Choosing moments to bound the energy of a ring of 9 sites in the Hubbard model

The nine sites have one orbital each, and the nine bonds are 1–2–…–9 and 1–9. The Hamiltonian is H = −t Σ hᵢⱼ + U Σ nᵢ↑nᵢ↓, where hᵢⱼ = Σσ (c†ᵢσ cⱼσ + h.c.) hops along a bond. Here t = −1 and U = 8, so energies are in units of |t|.

E₀ is the lowest energy of this finite lattice model with six electrons. Which of 11 families of constraints raise a lower bound on it most cheaply?

Bounds are rounded outwards (lower ones down, upper ones up). Unless stated otherwise, gaps and percentages come from the printed numbers.

The one-electron levels are −1.879 (twice), −1 (twice), 0.347 (twice), 1.532 (twice) and 2, so six free electrons leave an open shell, with two in the two orbitals at −1, at a total of −9.52. With the interaction, the best determinant found, with Sᶻ = 3, gives E₀ ≤ −5.0641, and a Lanczos vector of spin 1 over 7056 determinants gives E₀ ≤ −6.3738. Their difference, 1.3097, serves as the correlation energy.

A ground state makes the matrix ⟨A†B⟩ positive semidefinite for A, B in any list of operators, and has ⟨A†(Σnᵢ − 6)⟩ = 0, so the least ⟨H⟩ under these conditions is a lower bound. The first list has 1, cᵢσ, nᵢ, nᵢ↑nᵢ↓, cᵢ↑cᵢ↓, the spins Sᵢ and their adjoints. Averaging over spin rotations and the 18 permutations of the sites that preserve H leaves 26 unknown moments, and the bound is −9.5176, which up to rounding is no better than dropping the interaction. No state has the optimal moments found. They make site 1 empty, single and double with probabilities p₀ = 0.333, p₁ = 0.667 and p₂ = 0.000, for which Cauchy–Schwarz limits √(⟨h₁₂⟩² + ⟨h₁₉⟩²) to √(8p₁)(√p₀ + √p₂) = 1.33, yet they have √(1.058² + 1.058²) = 1.50.

At site 1 the equations of motion are
  [c₁↑, H] = c₂↑ + c₉↑ + 8n₁↓c₁↑,
  [n₁↓c₁↑, H] = 8n₁↓c₁↑ + (n₁↓c₂↑ − S⁻₁c₂↓ + c†₂↓c₁↑c₁↓) + (n₁↓c₉↑ − S⁻₁c₉↓ + c†₉↓c₁↑c₁↓).
They suggest some of these 11 candidates, each taken together with adjoints, spin-rotated images and i ↔ j:
- Hubbard operators: nᵢ↓cᵢ↑ on the 9 sites
- bond hops: c†ᵢσ cⱼσ′ on the 9 bonds
- bond pairs: cᵢσ cⱼσ′ on the 9 bonds
- spin-dressed electrons: Sᶻᵢcⱼ↑ + S⁻ᵢcⱼ↓ on the 9 bonds
- charge-dressed electrons: nᵢcⱼ↑ on the 9 bonds
- assisted hops: Σσ (nᵢ,−σ − ½)c†ᵢσ cⱼσ on the 9 bonds
- spin-dressed Hubbard operators: Sᶻᵢ(nⱼ↓ − ½)cⱼ↑ + S⁻ᵢ(nⱼ↑ − ½)cⱼ↓ on the 9 bonds
- distant spin dressings: Sᶻᵢcₖ↑ + S⁻ᵢcₖ↓ on the 9 pairs i, k two bonds apart
- distant pairs: cᵢσ cₖσ′ on the 9 pairs i, k two bonds apart
- three-site operators: the spin-½ parts of c†cc, one factor per site, on the 9 connected triples
- four-site density matrices: ρ ⪰ 0 on the 9 connected sets of four

Each round tries every candidate left. The table gives the share of the remaining gap that it closes, and in brackets the moments that it adds. Of those that close at least 2% and a third of the round's largest share, the best per added moment is kept. A row ends when its family is kept. We stop after six rounds. Figures for sets whose bounds aren't printed use unrounded values.

candidate | round 1 | round 2 | round 3 | round 4 | round 5 | round 6
Hubbard operators | 47% (8)
bond hops | 55% (28) | 23% (27) | 0.3% (25) | 15% (25) | 0.2% (23) | 1% (14)
bond pairs | <0.1% (13) | 0% (12) | 0% (11) | 0% (11) | 0% (10) | 0% (6)
spin-dressed electrons | 0% (21) | 60% (26)
charge-dressed electrons | 0% (21) | 36% (26) | 10% (38) | 30% (51)
assisted hops | 35% (42) | 44% (39) | 6% (39) | 20% (38) | 4% (34) | 27% (18)
spin-dressed Hubbard operators | 0% (23) | 34% (26) | 27% (36)
distant spin dressings | 0% (21) | 7% (26) | 9% (39) | 6% (52) | 8% (63) | 14% (47)
distant pairs | 0% (13) | 0% (12) | 0% (12) | 0% (12) | 0% (12) | 0% (8)
three-site operators | 0% (102) | 8% (122) | 19% (161) | 27% (199) | 14% (224) | 14% (176)
four-site density matrices | 79% (452) | 79% (446) | 55% (432) | 49% (416) | 35% (393)

round | added | moments | largest block | seconds for the kept set | E₀ ≥ | gap/correlation energy
1 | Hubbard operators | 34 | 10 | 0.03 | −8.0310 | 127%
2 | spin-dressed electrons | 60 | 19 | 0.04 | −7.0406 | 51%
3 | spin-dressed Hubbard operators | 96 | 28 | 0.06 | −6.8606 | 37%
4 | charge-dressed electrons | 147 | 37 | 0.1 | −6.7128 | 26%
5 | four-site density matrices | 540 | 37 | 0.9 | −6.5940 | 17%
6 | assisted hops | 558 | 37 | 0.9 | −6.5356 | 12%

The spin-dressed electrons work together with the Hubbard operators: they raise the bound by under 0.001 in round 1, but by 0.9904 in round 2. Once the Hubbard operators are in, the gain from bond hops falls from 1.726 to 0.389. Leaving one family out of the final set multiplies its gap by 1.34 (Hubbard operators), 1.24 (spin-dressed electrons), 1.10 (spin-dressed Hubbard operators), 1.03 (charge-dressed electrons), 2.0 (four-site density matrices) and 1.36 (assisted hops).

Here are some uncertified moments of the optima found, beside the symmetry-averaged trial state's. Spin correlations are left out where the energy needn't fix them yet.

moment | round 1 | round 2 | round 6 | trial state
⟨n₁↑n₁↓⟩ | 0.006 | 0.012 | 0.016 | 0.015
⟨h₁₂⟩ | −0.943 | −0.876 | −0.852 | −0.829
⟨S₁·S₂⟩ | – | −0.167 | −0.153 | −0.138

The mean occupations per one-electron orbital, each rounded on its own, are:

level | round 1 | round 2 | round 6 | trial state
−1.879 | 1.625 | 1.694 | 1.721 | 1.671
−1.000 | 1.235 | 1.014 | 0.959 | 0.961
0.347 | 0.139 | 0.173 | 0.124 | 0.183
1.532 | 0.000 | 0.089 | 0.158 | 0.135
2.000 | 0.000 | 0.060 | 0.076 | 0.101

With the multipliers checked in interval arithmetic, the families kept give −6.5356 ≤ E₀ ≤ −6.3738. For other values of U, here is the bracket with the first list and Hubbard operators, and the share of it that one more family closes.

U | −8 | −2 | 1 | 2 | 4 | 16
E₀ ≤ | −26.521 | −12.374 | −8.720 | −8.093 | −7.231 | −5.770
E₀ ≥ | −27.126 | −12.916 | −9.073 | −8.764 | −8.386 | −7.774
bond hops | 0% | 5% | 6% | 14% | 22% | 24%
bond pairs | 0% | 0% | 0% | 0% | 0% | 0%
spin-dressed electrons | 32% | 30% | 54% | 56% | 59% | 60%
charge-dressed electrons | 50% | 34% | 24% | 27% | 32% | 38%
assisted hops | 0% | 0% | 2% | 8% | 23% | 63%
spin-dressed Hubbard operators | 9% | 1% | 11% | 17% | 25% | 43%
distant spin dressings | 4% | 9% | 15% | 9% | 7% | 5%
distant pairs | 0% | 0% | 0% | 0% | 0% | 0%
three-site operators | 6% | 10% | 11% | 11% | 10% | 6%
four-site density matrices | 74% | 47% | 62% | 66% | 72% | 84%